Bosons with three-body repulsion on the square tube at filling 2

Each site of the infinite square tube (four legs, joined by a ring of rungs at every step) holds any number of bosons, n = b†b. A site has 2 leg bonds and 2 rung bonds.
H = −Σ_leg K_ij − Σ_rung K_ij + Σ u_i, with K_ij = b_i†b_j + h.c. and u = 20n(n − 1) + (100/3)n(n − 1)(n − 2).
Bound e, the lowest energy per site at mean density ⟨n⟩ = 2.

Bounds and percentage ranges are rounded outwards (lower ends down, upper ends up). Gaps and other percentages come from the printed numbers.

Anderson's bound writes H as a sum of overlapping cluster Hamiltonians h, each at least its lowest level. A chemical potential handles the density: replacing u by v = u − 50n shifts e by −100. Each h conserves N = Σ n, so small N can be diagonalized (levels at or near the minimum are rounded down, to certified floors). For the tail of large N, h is bounded by a sum of one-site floors, since ±K_ij ≤ n_i + n_j.
A leg bond has h = −K₁₂ + ¼(v₁ + v₂). On |2, 2⟩, |3, 1⟩, |4, 0⟩ (symmetrized) it is [−30, −2√3, 0; −2√3, 30, −2; 0, −2, 210]. For N = 0…4 the lowest levels are 0, −13.5, −25.3852, −29.5416, −30.1994. For whole n the floor is (25/3)n³ − 20n² − (11/6)n ≥ 40n − 97 on each end, so h ≥ 40N − 194, which is at least 6 from N = 5 on.
A rung bond has the same h as a leg bond.
So e ≥ 100 − 30.1994 − 30.1994 ≥ 39.6012.

For the star of bonds around a site, let h be 0.96u − 152.6n at the centre, plus the mean of 0.02u − 3.4n − K over its 2 leg neighbours, plus the mean of 0.02u − 3.4n − K over its 2 rung neighbours. For N = 0…15 the lowest levels are 0, −152.6066, −266.8178, −268.5609, −270.2856, −271.9895, −273.669, −275.0433, −276.3734, −277.6611, −278.90663, −277.9148, −276.8578, −275.736, −274.5487, −269.1907. For whole n the floor is 32n³ − 76.8n² − 109.8n ≥ 5n − 280.8 on the centre, (1/3)n³ − 0.8n² − (26/15)n ≥ 5n − 18.4 on each of 2 tips and (1/3)n³ − 0.8n² − (26/15)n ≥ 5n − 18.4 on each of 2 tips, so h ≥ 5N − 354.4, which is at least −274.4 from N = 16 on. The stars add up to H with u replaced by u − 159.4n, so e ≥ 318.8 − 278.90663 ≥ 39.8933.

Trial states bound e from above. The best Gutzwiller product of one-site states that was found has n = 2. On-site energy 40 and hopping 0 give e ≤ 40.0000. Products of clusters of 2 sites, holding 1/2 of the rung bonds, give 39.9751. A pair gas starts from n = 2 everywhere, with energy 40. Exciting a bond to (|3, 1⟩ + |1, 3⟩)/√2 costs Δ = 240, with matrix element τ = 2√3 on leg and rung bonds. Let ψ be the square root of a distribution that excites disjoint bonds with weight y² each, y = 0.014. As ψ ≥ 0 and no off-diagonal element of H is positive, other hops can be dropped, and a bond that is excited with probability w adds at most w(Δ − 2τ/y). The monomer–dimer recursion gives w ≥ 0.0001957. With 1 and 1 bonds per site that adds at most −0.0997, so e ≤ 39.9003. Matrix-product states of bond dimension 2, 4, 8 and 12 give 39.9813, 39.9460, 39.9311 and 39.9223.

In the table, a cluster's bonds first have equal weights within a class, each with its share of its ends. Then each u, n and bond gets its own weight. The chemical potential is optimized for every entry. Sectors up to the listed N are certified one by one, on symmetric states, which hold the lowest level by Perron–Frobenius. Gaps from the reweighted bounds to 39.9003 are relative to T = 0.194, the size of the retained hopping energy in the pair gas.
clusters | sites | N ≤ | states in the largest sector | e ≥ (equal) | e ≥ (reweighted) | gap | seconds
bonds | 2, 2 | 24 | 13 | 39.6012 | 39.6012 | 154% | 0.2
4-rings | 4, 4 | 12 | 119 | 39.7665 | 39.7996 | 52% | 0.3
stars | 5 | 14 | 960 | 39.8349 | 39.8933 | 3.6% | 1
two 4-rings on one bond | 6, 6, 6 | 17 | 13167 | 39.8260 | 39.8640 | 19% | 14

Once averaged over the lattice's symmetries, a state has the same ⟨n⟩, ⟨u⟩ and ⟨K⟩ throughout each class, and reweighting exploits that. The optimum of the equally weighted stars has these uncertified averages:
part | averages | its best share of the class's u or K
α: 1 site of degree 4 | ⟨n⟩ = 2.00, ⟨u⟩ = 40.158 | 0.96
β: 2 sites of degree 1 | ⟨n⟩ = 2.00, ⟨u⟩ = 40.102 | 0.02
γ: 2 sites of degree 1 | ⟨n⟩ = 2.00, ⟨u⟩ = 40.102 | 0.02
2 leg bonds α–β | ⟨K⟩ = 0.17 | 1.00
2 rung bonds α–γ | ⟨K⟩ = 0.17 | 1.00
After reweighting, ⟨u⟩ = 40.113 to 40.114 on sites, ⟨K⟩ = 0.11 on leg bonds and ⟨K⟩ = 0.11 on rung bonds. Leaving the weights of n or of u unoptimized gives 39.8596 or 39.8396. With all weights free, also making equivalent sites agree on every P(n) up to n = 5 adds nothing visible. At the reweighted optimum (39.8933) the 5-site cluster has N = 10. Thus 39.8933 ≤ e ≤ 39.9003, and the Gutzwiller bound is too high by 51% to 55% of T.

With the hopping scaled by s, using reweighted stars (the Gutzwiller bound stays at 40):
s | e ≥
1/4 | 39.9935
1/2 | 39.9741
3/4 | 39.9409
5/4 | 39.8306
3/2 | 39.7520
2 | 39.5440
As e is concave in s, the true hopping energy at s = 1 is at least (39.8306 − 39.9003)/0.25 = −0.2788 and at most (39.9003 − 39.9409)/0.25 = −0.1624.